Quenched free energy of a disordered helix–coil chain

In this Zimm–Bragg model each unit of an infinite polymer is coil or helix. A step adds a unit, with weight u if coil or v if helix, times x unless it is the first unit of a helix. Steps are independently of type A with (u, v) = (1, 4) or B with (u, v) = (4, 1), equally likely, and x = 4 throughout. Bound γ = lim ⟨ln Z⟩/N = −βf per step.

Bounds are rounded outwards (lower ones down, upper ones up), as are the least and greatest ratios below. Gaps come from the printed numbers.

The state is the last unit, coil or helix. From the old state (row) to the new (column), the transfer matrices are A = [4 4; 4 16] and B = [16 1; 16 4].

By Jensen, averaging Z itself bounds γ from above: (1/2)A + (1/2)B = [20 5; 20 20]/2 has the characteristic polynomial λ² − 20λ + 75 and top eigenvalue 15, so γ ≤ 2.7081. Multiplying each type's matrix by some c > 0 only adds ⟨ln c⟩ to γ, but can improve this annealed bound (Morita). Here that gains nothing. Such weights on runs of 2, 3 and 4 steps give 2.70115, 2.700837 and 2.7008199. From below, ln Z is convex in the entries' logarithms, so each entry may be replaced by its geometric mean: [8 2; 8 8] has eigenvalue 12.0000, and γ ≥ 2.4849.

End the product of matrices with the column e = (1, 2), which doesn't change γ. A step M after the k steps W multiplies Z by a weighted mean of the ratios of WMe's components to We's, whatever came earlier. So the mean logarithms of the least and greatest ratio bound γ.
k = 0: Ae = (12, 36): 12 to 18; Be = (18, 24): 12 to 18. So ln 12 ≤ γ ≤ ln 18, or 2.484 ≤ γ ≤ 2.891.
k = 1: AAe = (192, 624): 16 to 52/3; ABe = (168, 456): 38/3 to 14; BAe = (228, 336): 38/3 to 14; BBe = (312, 384): 16 to 52/3. So (1/2) ln 16 + (1/2) ln(38/3) ≤ γ ≤ (1/2) ln(52/3) + (1/2) ln 14, or 2.655 ≤ γ ≤ 2.746.
k = 2: AAAe = (3264, 10752): 17 to 224/13; AABe = (2496, 7968): 166/13 to 13; ABAe = (2256, 6288): 94/7 to 262/19; ABBe = (2784, 7392): 308/19 to 116/7; BAAe = (3696, 5568): 308/19 to 116/7; BABe = (3144, 4512): 94/7 to 262/19; BBAe = (3984, 4992): 166/13 to 13; BBBe = (5376, 6528): 17 to 224/13. So 2.690 ≤ γ ≤ 2.711.
k = 3: AAAAe = (56064, 185088): 292/17 to 241/14; AAABe = (41856, 137472): 179/14 to 218/17; AABAe = (34176, 109632): 178/13 to 1142/83; AABBe = (40704, 129408): 1348/83 to 212/13; ABAAe = (37056, 103872): 772/47 to 16.520; ABABe = (30624, 84768): 13.480 to 638/47; ABBAe = (35904, 95808): 374/29 to 998/77; ABBBe = (47616, 125952): 1312/77 to 496/29; BAAAe = (62976, 95232): 1312/77 to 496/29; BAABe = (47904, 71808): 374/29 to 998/77; BABAe = (42384, 61248): 13.480 to 638/47; BABBe = (51936, 74112): 772/47 to 16.520; BBAAe = (64704, 81408): 1348/83 to 212/13; BBABe = (54816, 68352): 178/13 to 1142/83; BBBAe = (68736, 83712): 179/14 to 218/17; BBBBe = (92544, 112128): 292/17 to 241/14. The unrounded ratios give 2.6986 ≤ γ ≤ 2.7031.

Gaps are relative to the plain annealed bound's excess over the last row's midpoint, 0.0073.
k | sequences | γ ≥ | γ ≤ | gap | time
3 | 16 | 2.6986 | 2.7031 | 62% | <0.01 s
4 | 32 | 2.70032 | 2.70132 | 14% | <0.01 s
5 | 64 | 2.70070 | 2.70093 | 3.2% | <0.01 s
6 | 128 | 2.700794 | 2.700844 | 0.68% | <0.01 s
7 | 256 | 2.700813 | 2.700825 | 0.16% | <0.01 s
8 | 512 | 2.7008177 | 2.7008202 | 0.034% | <0.01 s
10 | 2,048 | 2.70081887 | 2.70081900 | 0.0018% | <0.01 s

The periodic chain AB = [128 20; 320 68] grows at 2.6059 per step, below γ. Long pure stretches, with eigenvalues 10 + 2√13 and 10 + 2√13, give 2.8456, above γ.